Order of two Bloch levels at M in a simple cubic lattice with space group Pm3̄m

A particle in the infinite continuum has H = −∇² + V, with

V = 0.1 C₁ + 0.4 C₂ − 0.05 C₃
C₁ = cos x + cos y + cos z
C₂ = cos x cos y cos z
C₃ = cos 2x cos y + cos 2x cos z + cyclic

Lengths are in units of a/2π and energies of (2πħ/a)²/2m, for a cube of side a. Reciprocal vectors G = (h, j, l) have integer entries, and |G|² = h² + j² + l².

At Bloch vector k = (1/2, 1/2, 0), sector A is even under (x, y, z) → (−y, −x, z), and odd under (−x, y, z) and (x, −y, −z). Sector B is even under (−x, y, z), (−y, −x, z) and (−y, x, −z). Bound their lowest levels, E_A and E_B, and Δ = E_B − E_A. “+ cyclic” adds the two images, under x → y → z → x, of all the terms before it in its sum.

Bounds are rounded outwards (lower ones down, upper ones up), and each term in a sum's upper bound is rounded up. Percentages, and bounds on Δ for this V, come from the printed numbers.

Term by term V ≥ −(0.1×3 + 0.4×1 + 0.05×6) = −1, and subdividing the cell proves V ≥ v = −0.401.

Sector A has symmetrized waves of kinetic energy 0.5, 1.5, 2.5, …, of which eleven are needed.

function | kinetic energy t | mean square
f₁ = sin(x/2) sin(y/2) | 0.5 | 1/4
f₂ = sin(x/2) sin(y/2) cos z | 1.5 | 1/8
f₃ = sin(3x/2) sin(y/2) + sin(x/2) sin(3y/2) | 2.5 | 1/2
f₄ = sin(3x/2) sin(y/2) cos z + sin(x/2) sin(3y/2) cos z | 3.5 | 1/4
f₅ = sin(3x/2) sin(3y/2) | 4.5 | 1/4
f₆ = sin(x/2) sin(y/2) cos 2z | 4.5 | 1/8
f₇ = sin(3x/2) sin(3y/2) cos z | 5.5 | 1/8
f₈ = sin(5x/2) sin(y/2) + sin(x/2) sin(5y/2) | 6.5 | 1/2
f₉ = sin(3x/2) sin(y/2) cos 2z + sin(x/2) sin(3y/2) cos 2z | 6.5 | 1/4
f₁₀ = sin(5x/2) sin(y/2) cos z + sin(x/2) sin(5y/2) cos z | 7.5 | 1/4
f₁₁ = sin(5x/2) sin(3y/2) + sin(3x/2) sin(5y/2) | 8.5 | 1/2

C₁f₁ = −f₁ + f₂ + (1/2) f₃
C₂f₁ = (1/4) f₂ − (1/4) f₄ + (1/4) f₇
C₃f₁ = (1/4) f₃ − (1/2) f₄ − (1/2) f₅ − f₆ − (1/4) f₈ + (1/2) f₉ + (1/2) f₁₀ + (1/4) f₁₁
Vf₁ = −0.1 f₁ + 0.2 f₂ + 0.0375 f₃ − 0.075 f₄ + 0.025 f₅ + 0.05 f₆ + 0.1 f₇ + 0.0125 f₈ − 0.025 f₉ − 0.025 f₁₀ − 0.0125 f₁₁

So f₁ has energy θ = 0.5 − 0.1 = 0.4, and squared couplings (after normalization) w₂ = 0.2²/2 = 0.02, w₃ = 0.0375²×2 = 0.0028125, w₄ = 0.075² = 0.005625, w₅ = 0.025² = 0.000625, w₆ = 0.05²/2 = 0.00125, w₇ = 0.1²/2 = 0.005, w₈ = 0.0125²×2 = 0.0003125, w₉ = 0.025² = 0.000625, w₁₀ = 0.025² = 0.000625 and w₁₁ = 0.0125²×2 = 0.0003125. W = V − v is nonnegative with mean 0.301 in f₁, so Cauchy–Schwarz gives W ≥ |Wf₁⟩⟨Wf₁|/⟨f₁, Wf₁⟩ (Aronszajn). This rank-one term lifts the lowest level of −∇² + v from 0.099 to at least E, for any E between that and the next level, 1.099, at which Σ w/(t + v − E) ≤ 0.301²/(E − 0.099) − 0.301. At E = 0.369 the left side is 0.02/0.73 + 0.0028125/1.73 + 0.005625/2.73 + 0.001875/3.73 + 0.005/4.73 + 0.0009375/5.73 + 0.000625/6.73 + 0.0003125/7.73 ≤ 0.0274 + 0.0017 + 0.0021 + 0.0006 + 0.0011 + 0.0002 + 0.0001 + 0.0001 = 0.0333 and the right is at least 0.0345, so E_A ≥ 0.369. V averages −0.075 in f₂, so f₁ + u f₂ has energy (0.4 + 0.2 u + 0.7125 u²)/(1 + 0.5 u²), and u = −0.19 gives E_A ≤ 0.381.

Sector B starts at t = 0.5, 1.5, 2.5, …, of which eleven are needed.

function | t | mean square
g₁ = cos(x/2) cos(y/2) | 0.5 | 1/4
g₂ = cos(x/2) cos(y/2) cos z | 1.5 | 1/8
g₃ = cos(3x/2) cos(y/2) + cos(x/2) cos(3y/2) | 2.5 | 1/2
g₄ = cos(3x/2) cos(y/2) cos z + cos(x/2) cos(3y/2) cos z | 3.5 | 1/4
g₅ = cos(3x/2) cos(3y/2) | 4.5 | 1/4
g₆ = cos(x/2) cos(y/2) cos 2z | 4.5 | 1/8
g₇ = cos(3x/2) cos(3y/2) cos z | 5.5 | 1/8
g₈ = cos(5x/2) cos(y/2) + cos(x/2) cos(5y/2) | 6.5 | 1/2
g₉ = cos(3x/2) cos(y/2) cos 2z + cos(x/2) cos(3y/2) cos 2z | 6.5 | 1/4
g₁₀ = cos(5x/2) cos(y/2) cos z + cos(x/2) cos(5y/2) cos z | 7.5 | 1/4
g₁₁ = cos(5x/2) cos(3y/2) + cos(3x/2) cos(5y/2) | 8.5 | 1/2

C₁g₁ = g₁ + g₂ + (1/2) g₃
C₂g₁ = (1/4) g₂ + (1/4) g₄ + (1/4) g₇
C₃g₁ = (1/4) g₃ + (1/2) g₄ + (1/2) g₅ + g₆ + (1/4) g₈ + (1/2) g₉ + (1/2) g₁₀ + (1/4) g₁₁
Vg₁ = 0.1 g₁ + 0.2 g₂ + 0.0375 g₃ + 0.075 g₄ − 0.025 g₅ − 0.05 g₆ + 0.1 g₇ − 0.0125 g₈ − 0.025 g₉ − 0.025 g₁₀ − 0.0125 g₁₁

Here θ = 0.5 + 0.1 = 0.6, and w₂ = 0.2²/2 = 0.02, w₃ = 0.0375²×2 = 0.0028125, w₄ = 0.075² = 0.005625, w₅ = 0.025² = 0.000625, w₆ = 0.05²/2 = 0.00125, w₇ = 0.1²/2 = 0.005, w₈ = 0.0125²×2 = 0.0003125, w₉ = 0.025² = 0.000625, w₁₀ = 0.025² = 0.000625 and w₁₁ = 0.0125²×2 = 0.0003125. Now W has mean 0.501, and E = 0.559 lies between 0.099 and 1.099. The sum is 0.02/0.54 + 0.0028125/1.54 + 0.005625/2.54 + 0.001875/3.54 + 0.005/4.54 + 0.0009375/5.54 + 0.000625/6.54 + 0.0003125/7.54 ≤ 0.0371 + 0.0019 + 0.0023 + 0.0006 + 0.0012 + 0.0002 + 0.0001 + 0.0001 = 0.0435, against 0.501²/0.46 − 0.501 ≥ 0.0446, so E_B ≥ 0.559. V averages 0.075 in g₂, so g₁ + u g₂ has energy (0.6 + 0.2 u + 0.7875 u²)/(1 + 0.5 u²), and u = −0.2 gives E_B ≤ 0.580.

So far 0.178 ≤ Δ ≤ 0.211, which already puts A lower. Now let P project on a sector's n functions of least kinetic energy, listed above or not. Ritz's upper bound ignores the rest. Schur's lower bound keeps the couplings to them, but lowers V to −0.401 among them. Aronszajn's lowers W = V + 0.401 ≥ 0 to WP(PWP)⁻¹PW, and also bounds the second level, which Temple's inequality needs.

sector | n | Ritz (upper) | Schur | Aronszajn | Temple | (upper − best lower)/splitting | time
A | 1 | 0.400 | 0.367 | 0.370 | 0.352 | 15% | 5 ms
A | 3 | 0.3790 | 0.3750 | 0.3751 | 0.3659 | 2.0% | 4 ms
A | 7 | 0.37572 | 0.37548 | 0.37548 | 0.37430 | 0.12% | 5 ms
A | 16 | 0.37549593 | 0.37549522 | 0.37549523 | 0.37548747 | 0.00035% | 6 ms
B | 1 | 0.600 | 0.557 | 0.560 | 0.534 | 20% | 5 ms
B | 3 | 0.5790 | 0.5746 | 0.5747 | 0.5633 | 2.2% | 5 ms
B | 7 | 0.57545 | 0.57504 | 0.57505 | 0.57306 | 0.20% | 5 ms
B | 16 | 0.57507955 | 0.57507878 | 0.57507878 | 0.57506976 | 0.00039% | 5 ms

Hence 0.19958285 ≤ Δ ≤ 0.19958432, and A is lower. Among all the levels at this k (uncertified), E_A is band 1 and E_B is band 4.

First-order perturbation theory gives Δ = 0.2. Second order gives 0.4 − 0.02/1 − 0.0028125/2 − 0.005625/3 − 0.001875/4 − 0.005/5 − 0.0009375/6 − 0.000625/7 − 0.0003125/8 ≈ 0.374965 for A, which is provably too low, by about 0.27% of |Δ|. For B it gives 0.6 − 0.02/1 − 0.0028125/2 − 0.005625/3 − 0.001875/4 − 0.005/5 − 0.0009375/6 − 0.000625/7 − 0.0003125/8 ≈ 0.574965, which is provably too low, by about 0.057% of |Δ|.

With λV in place of V, second order predicts Δ ≈ 0.2 λ.

λ | predicted | certified Δ
−1 | −0.200 | [−0.200, −0.199]
0.25 | 0.0500 | [0.0499, 0.0500]
0.5 | 0.100 | [0.0999, 0.1000]
1 | 0.200 | [0.199, 0.200]
2 | 0.400 | [0.396, 0.397]
4 | 0.800 | [0.781, 0.782]